Order of two Bloch levels at k = (0, 1/2, 0) in a monoclinic lattice with space group Pc

A particle in the infinite continuum has H = −∇² + V, with

V = −0.4 C₁ − 0.6 C₂ + 0.5 C₃ − 0.3 C₄
C₁ = cos y
C₂ = sin x
C₃ = cos x cos y
C₄ = sin y cos z

The coordinates are the phases bᵢ·r of the cell's reciprocal basis, so ∇² = ∂x² + 0.5∂x∂z + 0.75∂y² + 2∂z², with energies in units of ħ²b₁²/2m. Reciprocal vectors G = (h, j, l) have integer entries, and |G|² = h² + 0.5hl + 0.75j² + 2l².

At Bloch vector k = (0, 1/2, 0), sector A is even under (x, y, z) → (x, −y, z + π). Sector B is odd under (x, −y, z + π). Bound their lowest levels, E_A and E_B, and Δ = E_B − E_A.

Bounds are rounded outwards (lower ones down, upper ones up). Percentages, and bounds on Δ for this V, come from the printed numbers.

Term by term V ≥ −(0.4×1 + 0.6×1 + 0.5×1 + 0.3×1) = −1.8, and subdividing the cell proves V ≥ v = −1.25.

Sector A has symmetrized waves of kinetic energy 0.1875, 1.1875, 1.1875, …, of which 15 are needed.

function | kinetic energy t | mean square
f₁ = cos(y/2) | 0.1875 | 1/2
f₂ = cos x cos(y/2) | 1.1875 | 1/4
f₃ = sin x cos(y/2) | 1.1875 | 1/4
f₄ = cos(3y/2) | 1.6875 | 1/2
f₅ = sin(y/2) cos z | 2.1875 | 1/4
f₆ = cos x cos(3y/2) | 2.6875 | 1/4
f₇ = sin x cos(3y/2) | 2.6875 | 1/4
f₈ = sin(x − z) sin(y/2) | 2.6875 | 1/4
f₉ = sin(x + z) sin(y/2) | 3.6875 | 1/4
f₁₀ = sin(3y/2) cos z | 3.6875 | 1/4
f₁₁ = cos 2x cos(y/2) | 4.1875 | 1/4
f₁₂ = sin 2x cos(y/2) | 4.1875 | 1/4
f₁₃ = sin(x − z) sin(3y/2) | 4.1875 | 1/4
f₁₄ = sin(x + z) sin(3y/2) | 5.1875 | 1/4
f₁₅ = sin 2x cos(3y/2) | 5.6875 | 1/4

C₁f₁ = (1/2) f₁ + (1/2) f₄
C₂f₁ = f₃
C₃f₁ = (1/2) f₂ + (1/2) f₆
C₄f₁ = (1/2) f₅ + (1/2) f₁₀
Vf₁ = −0.2 f₁ + 0.25 f₂ − 0.6 f₃ − 0.2 f₄ − 0.15 f₅ + 0.25 f₆ − 0.15 f₁₀
C₁f₃ = (1/2) f₃ + (1/2) f₇
C₂f₃ = (1/2) f₁ − (1/2) f₁₁
C₃f₃ = (1/4) f₁₂ + (1/4) f₁₅
C₄f₃ = (1/4) f₈ + (1/4) f₉ + (1/4) f₁₃ + (1/4) f₁₄
Vf₃ = −0.3 f₁ − 0.2 f₃ − 0.2 f₇ − 0.075 f₈ − 0.075 f₉ + 0.3 f₁₁ + 0.125 f₁₂ − 0.075 f₁₃ − 0.075 f₁₄ + 0.125 f₁₅

So f₁ has energy θ = 0.1875 − 0.2 = −0.0125, and squared couplings (after normalization) w₂ = 0.25²/2 = 0.03125, w₃ = 0.6²/2 = 0.18, w₄ = 0.2² = 0.04, w₅ = 0.15²/2 = 0.01125, w₆ = 0.25²/2 = 0.03125 and w₁₀ = 0.15²/2 = 0.01125. Orthogonal to f₁ and f₃, H ≥ t + v ≥ 1.1875 − 1.25 = −0.0625. So E = −0.347 is a lower bound if the Schur complement of H − E on f₁ and f₃ is nonnegative. Each other function lowers that by at most the product of its couplings over t + v − E, which leaves 1/2 × [[a, b], [b, c]], with
a = 0.3345 − 0.03125/0.2845 − 0.04/0.7845 − 0.01125/1.2845 − 0.03125/1.7845 − 0.01125/2.7845 ≥ 0.1433
c = 0.66725 − 0.0228125/1.7845 − 0.0028125/2.7845 − 0.055625/3.2845 − 0.0028125/4.2845 − 0.0078125/4.7845 ≥ 0.6342
b = −0.3
As a > 0 and ac ≥ b², E_A ≥ −0.347. From above, f₁ + u f₃ has energy (−0.0125 − 0.6 u + 0.49375 u²)/(1 + 0.5 u²), and u = 0.52 gives E_A ≤ −0.168.

Sector B starts at t = 0.1875, 1.1875, 1.1875, …, of which 15 are needed.

function | t | mean square
g₁ = sin(y/2) | 0.1875 | 1/2
g₂ = sin x sin(y/2) | 1.1875 | 1/4
g₃ = cos x sin(y/2) | 1.1875 | 1/4
g₄ = sin(3y/2) | 1.6875 | 1/2
g₅ = cos(y/2) cos z | 2.1875 | 1/4
g₆ = sin x sin(3y/2) | 2.6875 | 1/4
g₇ = cos x sin(3y/2) | 2.6875 | 1/4
g₈ = sin(x − z) cos(y/2) | 2.6875 | 1/4
g₉ = sin(x + z) cos(y/2) | 3.6875 | 1/4
g₁₀ = cos(3y/2) cos z | 3.6875 | 1/4
g₁₁ = sin 2x sin(y/2) | 4.1875 | 1/4
g₁₂ = cos 2x sin(y/2) | 4.1875 | 1/4
g₁₃ = sin(x − z) cos(3y/2) | 4.1875 | 1/4
g₁₄ = sin(x + z) cos(3y/2) | 5.1875 | 1/4
g₁₅ = sin 2x sin(3y/2) | 5.6875 | 1/4

C₁g₁ = −(1/2) g₁ + (1/2) g₄
C₂g₁ = g₂
C₃g₁ = −(1/2) g₃ + (1/2) g₇
C₄g₁ = (1/2) g₅ − (1/2) g₁₀
Vg₁ = 0.2 g₁ − 0.6 g₂ − 0.25 g₃ − 0.2 g₄ − 0.15 g₅ + 0.25 g₇ + 0.15 g₁₀
C₁g₂ = −(1/2) g₂ + (1/2) g₆
C₂g₂ = (1/2) g₁ − (1/2) g₁₂
C₃g₂ = −(1/4) g₁₁ + (1/4) g₁₅
C₄g₂ = (1/4) g₈ + (1/4) g₉ − (1/4) g₁₃ − (1/4) g₁₄
Vg₂ = −0.3 g₁ + 0.2 g₂ − 0.2 g₆ − 0.075 g₈ − 0.075 g₉ − 0.125 g₁₁ + 0.3 g₁₂ + 0.075 g₁₃ + 0.075 g₁₄ + 0.125 g₁₅

Here θ = 0.1875 + 0.2 = 0.3875, and w₂ = 0.6²/2 = 0.18, w₃ = 0.25²/2 = 0.03125, w₄ = 0.2² = 0.04, w₅ = 0.15²/2 = 0.01125, w₇ = 0.25²/2 = 0.03125 and w₁₀ = 0.15²/2 = 0.01125. Keeping g₁ and g₂, with E = −0.16 below 1.1875 − 1.25:
a = 0.5475 − 0.03125/0.0975 − 0.04/0.5975 − 0.01125/1.0975 − 0.03125/1.5975 − 0.01125/2.5975 ≥ 0.1258
c = 0.77375 − 0.0228125/1.5975 − 0.0028125/2.5975 − 0.055625/3.0975 − 0.0028125/4.0975 − 0.0078125/4.5975 ≥ 0.738
b = −0.3
As a > 0 and ac ≥ b², E_B ≥ −0.16. From above, g₁ + u g₂ has energy (0.3875 − 0.6 u + 0.69375 u²)/(1 + 0.5 u²), and u = 0.52 gives E_B ≤ 0.232.

So far 0.008 ≤ Δ ≤ 0.579, which already puts A lower. Now let P project on a sector's n functions of least kinetic energy, listed above or not. Ritz's upper bound ignores the rest. Schur's lower bound keeps the couplings to them, but lowers V to −1.25 among them. Aronszajn's lowers W = V + 1.25 ≥ 0 to WP(PWP)⁻¹PW, and also bounds the second level, which Temple's inequality needs.

sector | n | Ritz (upper) | Schur | Aronszajn | Temple | (upper − best lower)/splitting | time
A | 1 | −0.01 | −0.54 | −0.43 | no bound | 103% | 5 ms
A | 3 | −0.191 | −0.298 | −0.280 | −0.369 | 22% | 4 ms
A | 10 | −0.235 | −0.247 | −0.247 | −0.267 | 3.0% | 5 ms
A | 23 | −0.2430 | −0.2445 | −0.2444 | −0.2488 | 0.34% | 7 ms
A | 56 | −0.2441385 | −0.2441454 | −0.2441452 | −0.2441990 | 0.0016% | 13 ms
B | 1 | 0.39 | −0.38 | −0.26 | no bound | 160% | 3 ms
B | 3 | 0.21 | 0.08 | 0.09 | −0.09 | 30% | 4 ms
B | 10 | 0.170 | 0.158 | 0.159 | 0.140 | 2.7% | 6 ms
B | 23 | 0.1633 | 0.1618 | 0.1619 | 0.1573 | 0.34% | 6 ms
B | 56 | 0.1621896 | 0.1621822 | 0.1621823 | 0.1621219 | 0.0018% | 12 ms

Hence 0.4063208 ≤ Δ ≤ 0.4063348, and A is lower. Among all the levels at this k (uncertified), E_A is band 1 and E_B is band 2.

First-order perturbation theory gives Δ = 0.4. Second order gives −0.0125 − 0.21125/1 − 0.04/1.5 − 0.01125/2 − 0.03125/2.5 − 0.01125/3.5 ≈ −0.2718 for A, which is provably too low, by about 6.8% of |Δ|. For B it gives 0.3875 − 0.21125/1 − 0.04/1.5 − 0.01125/2 − 0.03125/2.5 − 0.01125/3.5 ≈ 0.1282, which is provably too low, by about 8.4% of |Δ|.

With λV in place of V, second order predicts Δ ≈ 0.4 λ.

λ | predicted | certified Δ
−1 | −0.400 | [−0.407, −0.406]
0.25 | 0.100 | [0.100, 0.101]
0.5 | 0.200 | [0.201, 0.202]
1 | 0.400 | [0.406, 0.407]
2 | 0.800 | [0.795, 0.796]
4 | 1.60 | [1.27, 1.28]